Klein–Gordon levels of a spinless particle in the Deutsch potential, from both sides

In the continuum in two dimensions (ħ = c = 1, unit mass), (E − V)²ψ = (1 − ∇²)ψ with V = −0.4(1 − e^(−r))/r. Bound the lowest positive E for m = 0, |m| = 1 and |m| = 2. Errors are relative to the binding energy 1 − E.

Bounds are rounded outwards (lower ones down, upper ones up). Errors come from the printed numbers.

In each sector, and for any φ(r), completing a square gives 1 − ∇² ≥ M = 1 + φ′ + (2|m| + 1)φ/r − φ². A solution needs (E − V)² ≥ M somewhere, and V ≤ 0, so E ≥ inf L with L = V + √M. From above, a trial energy E < 1 is at or above the level once ⟨(E − V)²⟩ ≥ 1 + ⟨p²⟩ in some state, so any reduced radial function u gives E ≤ ⟨V⟩ + √(1 + ⟨p²⟩ − ⟨V²⟩ + ⟨V⟩²). From a simple start, and with coefficients from convex optimization, each step adds the term that does best and can be rounded and proved in interval arithmetic, with near ties going to the shorter formula. A few of the others, picked by rank, are compared with it, using unrounded and uncertified optima. The tables give L at a few radii, the lower bound's error, and the time to round and prove it. Errors are measured from the middle of a validated node count's interval.

Take m = 0.
1. With φ = 0.4, M = 0.4/r + 0.84 and L ≥ 0.844, tightest at r ≈ 1.6.
2. Adding r/√(4 + r²) removes 92% of the error. That gain would be 91% as large with 1/(1 + r) and 33% with 1/(0.2 + r). With φ = 0.07 + 0.344r/√(4 + r²), M = 0.07/r + 0.9951 + 0.688/√(4 + r²) − 0.04816r/√(4 + r²) − 0.118336r²/(4 + r²) − 0.344r²/(4 + r²)^(3/2) and L ≥ 0.8838, tightest at r ≈ 0.64 and 2.8.
3. Adding 1/(1 + r) removes 68% of the error. That gain would be 48% as large with r/(2 + r) and 19% with r/(100 + r²). With φ = 0.24 + 0.205r/√(4 + r²) − 0.24/(1 + r), M = 0.24/r + 0.9424 + 0.41/√(4 + r²) − 0.0984r/√(4 + r²) − 0.24/(r(1 + r)) + 0.1152/(1 + r) − 0.042025r²/(4 + r²) + 0.0984r/((1 + r)√(4 + r²)) + 0.1824/(1 + r)² − 0.205r²/(4 + r²)^(3/2) and L ≥ 0.8862, tightest at r ≈ 2.5.
4. Adding e^(−0.5r) removes 74% of the error. That gain would be 94% as large with r e^(−0.1r) and 46% with 1/(5 + r). With φ = 0.335 + 0.1216r/√(4 + r²) − 0.256/(1 + r) − 0.079e^(−0.5r), φ′ + φ/r = 0.335/r + 0.1216(8 + r²)/(4 + r²)^(3/2) − 0.256/(r(1 + r)²) + 0.0395(r − 2)e^(−0.5r)/r and L ≥ 0.88702, tightest at r ≈ 0.90 and 3.2.
A node count gives 0.8873115 < E < 0.8873116.
step | L(0.2) | L(1) | L(2.3) | L(4.4) | L(8) | error | time
1 | 1.323 | 0.861 | 0.850 | 0.875 | 0.893 | 38% | 10 ms
2 | 0.9335 | 0.8859 | 0.8843 | 0.8861 | 0.8934 | 3.1% | 60 ms
3 | 0.8889 | 0.8874 | 0.8863 | 0.8881 | 0.8913 | 0.99% | 0.1 s
4 | 0.89482 | 0.88705 | 0.88710 | 0.88707 | 0.88738 | 0.26% | 0.3 s
u = √r e^(−0.32r) has ⟨p²⟩ = 64/625 = 0.1024, ⟨V⟩ = −32/205 ≈ −0.15610 and ⟨V²⟩ ≈ 0.03047, so the root is about 1.04704 and E ≤ 0.8910 (3.3%). u = √r e^(−0.432√(r² + 4)) has ⟨p²⟩ ≈ 0.1041607, ⟨V⟩ ≈ −0.1609814 and ⟨V²⟩ ≈ 0.0310600, so the root is about 1.0483395 and E ≤ 0.887359 (0.042%). The Schrödinger level, near 0.89101 with its rest mass, is too high by about 3.3%.

Take |m| = 1. As V ≥ −0.4/r, N = ½ + √(1 − 0.16) ≈ 1.41652 gives E ≥ N/√(N² + 0.16) ≥ 0.9623 (10%).
1. With φ = 0.266, M = 0.798/r + 0.929244 and L ≥ 0.9639, tightest at r ≈ 4.8 and ∞.
2. Adding e^(−0.5r) removes 76% of the error. That gain would be 88% as large with r e^(−r). With φ = 0.2607 − 0.11e^(−0.5r), M = 0.7821/r + 0.93203551 − 0.33e^(−0.5r)/r + 0.112354e^(−0.5r) − 0.0121e^(−r) and L ≥ 0.96536, tightest at r ≈ 3.2 and 11.
3. Adding e^(−r) removes 79% of the error. That gain would be 57% as large with r/√(1 + r²). With φ = 0.2567 − 0.109e^(−0.5r) − 0.13e^(−r), M = 0.7701/r + 0.93410511 − 0.327e^(−0.5r)/r + 0.1104606e^(−0.5r) − 0.39e^(−r)/r + 0.184861e^(−r) − 0.02834e^(−1.5r) − 0.0169e^(−2r) and L ≥ 0.965726, tightest at r ≈ 2.1 and 7.2.
A node count gives 0.96582068 < E < 0.96582069.
step | L(2) | L(4) | L(7.1) | L(12) | L(20) | error | time
1 | 0.9796 | 0.9643 | 0.9643 | 0.9645 | 0.9645 | 5.6% | 20 ms
2 | 0.96815 | 0.96549 | 0.96551 | 0.96538 | 0.96547 | 1.3% | 80 ms
3 | 0.965729 | 0.965805 | 0.965729 | 0.965910 | 0.966212 | 0.28% | 0.1 s
u = r^(3/2) e^(−0.25r) has ⟨p²⟩ = 1/16 = 0.0625, ⟨V⟩ = −26/405 ≈ −0.064198 and ⟨V²⟩ = 92/16875 ≈ 0.005452, so the root is about 1.030131 and E ≤ 0.96594 (0.35%). u = r^(3/2) e^(−0.258√(r² + 2.25)) has ⟨p²⟩ ≈ 0.06201475, ⟨V⟩ ≈ −0.06411090 and ⟨V²⟩ ≈ 0.00536023, so the root is about 1.02993433 and E ≤ 0.9658235 (0.0082%).

Take |m| = 2. As V ≥ −0.4/r, N = ½ + √(4 − 0.16) ≈ 2.45959 gives E ≥ N/√(N² + 0.16) ≥ 0.987032 (0.21%).
1. With φ = 0.1631, M = 0.8155/r + 0.97339839 and L ≥ 0.9866, tightest at r ≈ 4.8 and ∞.
2. Adding r/(25 + r²) removes 97% of the error. That gain would be 99% as large with 1/(5 + r). With φ = 0.1601 + 0.0463r/(25 + r²), M = 0.8005/r + 0.97436799 + 0.2778/(25 + r²) − 0.01482526r/(25 + r²) − 0.09474369r²/(25 + r²)² and L ≥ 0.987044, tightest at r ≈ 6.3 and 19.
3. Adding r e^(−r) removes 81% of the error. That gain would be 58% as large with e^(−r). With φ = 0.1603 + 0.03955r/(25 + r²) − 0.057r e^(−r), M = 0.8015/r + 0.97430391 + 0.2373/(25 + r²) − 0.01267973r/(25 + r²) − 0.342e^(−r) + 0.0752742r e^(−r) − 0.0806642025r²/(25 + r²)² + 0.0045087r²e^(−r)/(25 + r²) − 0.003249r²e^(−2r) and L ≥ 0.9870559, tightest at r ≈ 9.4 and 21.
A node count gives 0.98705871 < E < 0.98705872.
step | L(5) | L(11) | L(17) | L(26) | L(40) | error | time
1 | 0.98661 | 0.98713 | 0.98710 | 0.98699 | 0.98689 | 3.5% | 30 ms
2 | 0.987120 | 0.987057 | 0.987045 | 0.987049 | 0.987060 | 0.11% | 90 ms
3 | 0.9870841 | 0.9870567 | 0.9870565 | 0.9870565 | 0.9870589 | 0.022% | 0.2 s
u = r^(5/2) e^(−0.16r) has ⟨p²⟩ = 16/625 = 0.0256, ⟨V⟩ ≈ −0.02557857 and ⟨V²⟩ ≈ 0.00081384, so the root is about 1.01264032 and E ≤ 0.9870618 (0.024%). u = r^(5/2) e^(−0.164√(r² + 4)) has ⟨p²⟩ ≈ 0.02636181, ⟨V⟩ ≈ −0.02595519 and ⟨V²⟩ ≈ 0.00083345, so the root is about 1.01301630 and E ≤ 0.9870612 (0.019%).

Without the node counts, the best bounds above put the steps from one of these levels to the next between 0.07836 and 0.07881, and between 0.02123 and 0.02134.